A donor in a flat parabolic wire and a perpendicular magnetic field

The confinement has ω_x = 2, and B = 0.5 lies along z. In effective atomic units and without spin, H = ½(p + A)² + 2x² − 1/r, with A = (0, ½x). Enclose E, the lowest level with even parity under (x, y) → (−x, −y), in the 2D continuum.

Bounds, including intermediate ones, are rounded outwards (lower ones down, upper ones up). Gaps and percentages come from the printed numbers.

Expanded, H = H₀ − 1/r with H₀ = ½p² + 2.125x² + ½x p_y. Its normal modes have Ω⁴ − 4.25Ω² = 0, or Ω = 0 and 2.062. So its spectrum in the sector starts at E₀ ≈ 1.031.

By the diamagnetic inequality, 0.47(p + A)² − 1/r ≥ −2/0.94. The rest of H is at least 0.245, so E ≥ −1.883. Giving 0.465p² to the attraction puts its level n = 1/2 at −2/0.93. Then H₀ − 0.465p² has Ω⁴ − 0.2975Ω² = 0, or Ω = 0 and 0.5454, so it's at least 0.272. Together, E ≥ −1.879. From above, the trial function e^(−λr) with n, m = 1/2, 0 has ⟨H⟩ = 0.5λ² − 2λ + (51/32)/λ², and λ = 2.3 gives E ≤ −1.653.

To prove E ≥ ε, show that H − ε has no negative eigenvalue. For a share t of the kinetic energy, write H − ε = [t(p² + λ²)/2 − 1/r] + W. The bracket is diagonal in the Sturmians, which are Coulomb functions with the common exponent λ and ⟨1/r⟩ = 1. Its entries are tλn − 1, with n = radial nodes + |m| + ½, so only the first few are negative. If W ≥ 0, then W ≥ WP(PWP)⁻¹PW for any projector P (Aronszajn), and with P on a few Sturmians that leaves a finite matrix. For one function φ, with w = ⟨s, Wφ⟩ on each Sturmian s, the determinant changes sign, so that one negative eigenvalue is lifted, if ⟨φ, Wφ⟩ + Σw²/(tλn − 1) < 0. Sturmians left out of a table have w = 0.

Take t = 0.72, λ = 2.5 and ε = −1.728. Then H₀ − 0.36p² has Ω⁴ − 1.19Ω² = 0, or Ω = 0 and 1.09087, so it's at least 0.54543. That is at least ε + tλ²/2 = 0.522, so W ≥ 0. For the single Sturmian φ with n, m = 1/2, 0,
  Wφ = [0.35/r − 1.397 + 2.125x² + ½x p_y]φ.
The table has each operator's element between s and φ at λ = 1. By scaling, w is their sum with the weights −1.397/2.5 = −0.5588, 2.125/2.5³ = 0.136 and 0.5/2.5 = 0.2, plus 0.35 for s = φ.
s (n, m) | overlap | x² | x p_y | w | tλn − 1 | w²/(tλn − 1)
1/2, 0 | 1/2 | 3/8 | 0 | 0.12160 | −0.1 | −0.14787
3/2, 0 | −1/2 | −9/8 | 0 | 0.12640 | 1.7 | 0.0093982
5/2, 0 | 0 | 9/8 | 0 | 0.15300 | 3.5 | 0.0066883
5/2, 2 | 0 | 5√6/16 | √6/8 | 0.16534 | 3.5 | 0.0078107
5/2, −2 | 0 | 5√6/16 | −√6/8 | 0.042866 | 3.5 | 5.25e-4
7/2, 0 | 0 | −3/8 | 0 | −0.051000 | 5.3 | 4.91e-4
7/2, 2 | 0 | −√30/16 | 0 | −0.046556 | 5.3 | 4.09e-4
7/2, −2 | 0 | −√30/16 | 0 | −0.046556 | 5.3 | 4.09e-4
The last column and ⟨φ, Wφ⟩ = 0.12160 add up to −5.4e-4 < 0. That lifts the bracket's only negative entry, so E ≥ −1.728.

Now P takes all Sturmians with n ≤ N. The upper bound is Rayleigh–Ritz's in the same shells, with its own λ, and both are checked in interval arithmetic.
N | functions | λ | t | lower | upper | gap/binding | seconds, given λ
1/2 | 1 | 2.5 | 0.72 | −1.727 | −1.653 | 0.027 | 0.01
3/2 | 2 | 2.1 | 0.914 | −1.7152 | −1.676 | 0.014 | 0.02
5/2 | 5 | 2.7 | 0.639 | −1.7105 | −1.7055 | 0.0018 | 0.03
9/2 | 13 | 3 | 0.53 | −1.70879 | −1.70839 | 1.5e-4 | 0.01
13/2 | 25 | 4 | 0.319 | −1.708619 | −1.708569 | 1.8e-5 | 0.02
19/2 | 50 | 4 | 0.31 | −1.7085844 | −1.7085826 | 6.6e-7 | 0.02
With E₀ ≈ 1.03077641, the binding energy obeys 2.7393590 ≤ E₀ − E ≤ 2.7393609, and relative gaps use its lower end. The earlier lower bounds fall short of the best upper one by 6.4% (diamagnetic inequality), 6.2% (shared kinetic energy) and 0.71% (one-function projection). For a host like CdTe (mass 0.1, permittivity 10) the energy unit is 27.2 meV, so this level lies about 74.5 meV below E₀ at 11.8 T.

Perturbation theory from −2 adds 51/128 at first order, and −0.1753 (|m| = 0) and −0.1054 (|m| = 2) at second order. Its total, −1.882, is below the best lower bound by 6.3% of the binding energy.

Keeping only the lowest angular momenta, at N = 13/2 and the same λ, with t searched afresh:
max abs(m) | its weight in ψ at N = 19/2 (uncertified) | lower | upper
0 | 0.99485 | −1.723 | −1.681
2 | 0.00503 | −1.70922 | −1.70762
4 | 1.2e-4 | −1.708657 | −1.708519

The best Ritz function's moments (uncertified), with the first trial's in brackets, are ⟨1/r⟩ ≈ 4.39 (4.60), ⟨x²⟩ ≈ 0.117 (0.142), ⟨y²⟩ ≈ 0.159 (0.142) and ⟨L_z⟩ ≈ 0.00858 (0).

Varying B:
B | E₀ | binding at least | at most
0.175 | 1.004 | 2.7197 | 2.7199
0.35 | 1.015 | 2.7280 | 2.7282
0.5 | 1.031 | 2.7393 | 2.7394
0.7 | 1.059 | 2.7600 | 2.7601

The sector's lowest level of H + gx² is concave in g, and its slope is the mean ⟨x²⟩. So the chords between lower bounds at ±g and E ≤ −1.7085826 enclose that mean.
g | lower at g | lower at −g | mean ≥ | ≤
0.6 | −1.6405408 | −1.7817471 | 0.1134 | 0.1220
0.06 | −1.7015729 | −1.7156464 | 0.11682 | 0.11773
0.006 | −1.7078810 | −1.7092883 | 0.11693 | 0.11762